Onsager's bound for 35 line charges in a round harmonic trap

35 classical line charges (or point vortices) move in a plane: 4 of kind A (charge q = 2, stiffness s = 1), 6 of kind B (charge q = 1, stiffness s = 4) and 25 of kind C (charge q = 1, stiffness s = 6). A pair at distance r has the energy −qq′ ln r, and the trap gives each particle qsρ²/2, where ρ is its distance from the centre. A charge 10 of the same sign is fixed at the centre. Enclose the lowest energy E₀.

Bounds are rounded outwards (lower ones down, upper ones up). Percentage gaps come from the printed bounds.

Onsager's idea is to smear each charge over a disc of radius a. By Newton's theorem that can only lower the repulsions, and it adds the self-energy q²(1/8 − ½ ln a). The result is a charged fluid, whose energy is convex in its density, so it can't lie below the fluid's equilibrium.

The fluid. A layer that encloses the charge y balances at ρ² = y/s, and adds (y/2)(1 − ln(y/s)) per unit charge, whose integral is y²(3/8 − ¼ ln(y/s)). Stiffer kinds lie inside, with empty gaps between them.
kind | y | ρ | energy
C | 10 to 35 | 1.291 to 2.415 | −105.5
B | 35 to 41 | 2.958 to 3.202 | −142.8
A | 41 to 49 | 6.403 to 7 | −505.4
The total is −753.7.

Smearing also raises a particle's trap energy by (1/4)qsa². The two costs are least at a² = q/s, when the disc has the fluid's density, and then total q²(3/8 − ½ ln a). The table uses the unrounded a.
kind | a | cost each | cost in all
A | 1.4142 | 0.80685 | 3.2
B | 0.5 | 0.72157 | 4.3
C | 0.4082 | 0.82294 | 20.6
Subtracting 28.1 gives E₀ ≥ −781.8.

The best of 300 numerical descents gives −781.8 ≤ E₀ ≤ −771.6. Its particles lie at these ρ:
kind | fluid | crystal | 2a | median distance to the nearest particle of any kind
A | 6.40–7.00 | 4 at 6.61–6.64 | 2.83 | 4.21
B | 2.96–3.20 | 6 at 3.04–3.06 | 1.00 | 1.08
C | 1.29–2.42 | 11 at 1.55–1.72, 14 at 2.03–2.22 | 0.82 | 0.67

Overlapping discs account for 0.4% of the gap (uncertified, from unrounded values): 25 CC pairs within 0.82, the closest at 0.66. The rest is the smeared crystal's energy above the fluid's. Relative to Σq² = 47, the gap is 22%. Other shapes, each at its best size, do no better:
smearing | lower bound | gap
hollow rings | −784.1 | 27%
Gaussian clouds | −782.7 | 24%
discs of one radius, 0.508 | −787.2 | 33%